Sharing the kinetic energy among the terms of the potential −4/r^(3/2) − 1/√r in two dimensions

In the continuum in two dimensions, H = −∇² + V(r) (ħ = 1, mass ½), with V(r) = −4/r^(3/2) − 1/√r. Bound the lowest level E for |m| = 1, |m| = 2 and |m| = 4 by splitting H into two one-term problems. Errors, in brackets, are relative to the binding energy.

Bounds are rounded outwards (lower ones down, upper ones up), and the scaled levels ε are rounded down. Errors come from the printed numbers.

Give each term a share x of T = −∇². The lowest level of a sum is at least the sum of the lowest levels, which by scaling are 256ε/x³ for −4/r^(3/2) and ε/x^(1/3) for −1/√r. Each ε is the level for coefficients of unit size. It depends on λ, where the centrifugal term is (λ² − ¼)/r². Validated node counts bound ε from below. The best shares make ⟨T⟩ equal in the pieces' own ground states. Next, λ²/r² can have its own shares y, so that a piece's kinetic part is proportional to x(−d²/dr² − 1/(4r²)) + yλ²/r², and its own λ is λ√(y/x). The best y make the pieces agree on ⟨1/r²⟩ too. Moments are uncertified, as is a piece's slack, which is its energy in the true state minus its lowest level. Errors are measured from the middle of the true level's interval.

For |m| = 1, λ = 1, and the true level has −6.04743 < E < −6.04742, ⟨T⟩ ≈ 15.1 and ⟨1/r²⟩ ≈ 11.2. With ε = −0.0178006 and −0.34284, equal shares give −36.46 − 0.43, or E ≥ −36.9 (510%), and ⟨T⟩ ≈ 219 and 0.288. Shares 0.9744 and 0.0256 give −4.9256 − 1.1633, or E ≥ −6.089 (0.69%), with ⟨T⟩ ≈ 15.2 and 15.1, and ⟨1/r²⟩ ≈ 11.3 and 9.33. With both kinds of share:
term | x | y | own λ | ε | level | ⟨1/r²⟩ | share of slack
−4/r^(3/2) | 0.948 | 0.9842 | 1.0189 | −0.0163623 | −4.91654 | 11.3 | 6%
−1/√r | 0.052 | 0.0158 | 0.55122 | −0.425258 | −1.13933 | 11.2 | 94%
This sums to E ≥ −6.0559 (0.14%), so y removes 80% of the error. The radial function r exp(−½r/b) has ⟨H⟩ ≈ 0.25/b² − 0.886227/b^(3/2) − 0.553892/√b. At b = 0.134 that is 13.923 − 18.067 − 1.513, so E ≤ −5.65 (6.6%). The radial function r exp(−½(r/b)^0.71) has ⟨H⟩ ≈ 0.0354235/b² − 0.209192/b^(3/2) − 0.332003/√b. At b = 0.0485 that is 15.0594 − 19.5854 − 1.5075, so E ≤ −6.033 (0.24%).

For |m| = 2, λ = 2, and the true level has −0.721701 < E < −0.721700, ⟨T⟩ ≈ 0.955 and ⟨1/r²⟩ ≈ 0.200. With ε = −0.000628446 and −0.248875, equal shares give −1.2871 − 0.3136, or E ≥ −1.601 (122%), and ⟨T⟩ ≈ 7.72 and 0.209. Shares 0.841 and 0.159 give −0.27047 − 0.45939, or E ≥ −0.7299 (1.1%), with ⟨T⟩ ≈ 0.965 and 0.963, and ⟨1/r²⟩ ≈ 0.206 and 0.184. With both kinds of share:
term | x | y | own λ | ε | level | ⟨1/r²⟩
−4/r^(3/2) | 0.68 | 0.873 | 2.2661 | −0.000329678 | −0.268413 | 0.200
−1/√r | 0.32 | 0.127 | 1.2600 | −0.310502 | −0.453957 | 0.199
This sums to E ≥ −0.72237 (0.093%), so y removes 92% of the error. The radial function r² exp(−½(r/b)^0.8) has ⟨H⟩ ≈ 0.061563/b² − 0.1370616/b^(3/2) − 0.3048292/√b. At b = 0.254 that is 0.954228 − 1.070694 − 0.604839, so E ≤ −0.72130 (0.055%).

For |m| = 4, λ = 4, and the true level has −0.2448178 < E < −0.2448177, ⟨T⟩ ≈ 0.153 and ⟨1/r²⟩ ≈ 0.00852. With ε = −0.0000155487 and −0.170467, equal shares give −0.03184 − 0.21477, or E ≥ −0.2467 (0.77%), and ⟨T⟩ ≈ 0.191 and 0.143. Shares 0.527 and 0.473 give −0.02720 − 0.21879, or E ≥ −0.2460 (0.48%), with ⟨T⟩ ≈ 0.155 and 0.154, and ⟨1/r²⟩ ≈ 0.00890 and 0.00835. With both kinds of share:
term | x | y | own λ | ε | level | ⟨1/r²⟩
−4/r^(3/2) | 0.29 | 0.554 | 5.5286 | −0.00000255154 | −0.0267823 | 0.00853
−1/√r | 0.71 | 0.446 | 3.1703 | −0.194536 | −0.2180623 | 0.00853
This sums to E ≥ −0.244845 (0.011%), so y removes 98% of the error. The radial function r⁴ exp(−½(r/b)^0.99) has ⟨H⟩ ≈ 0.23408354/b² − 0.1473126/b^(3/2) − 0.32333215/√b. At b = 1.24 that is 0.1522396 − 0.1066860 − 0.2903608, so E ≤ −0.244807 (0.0044%).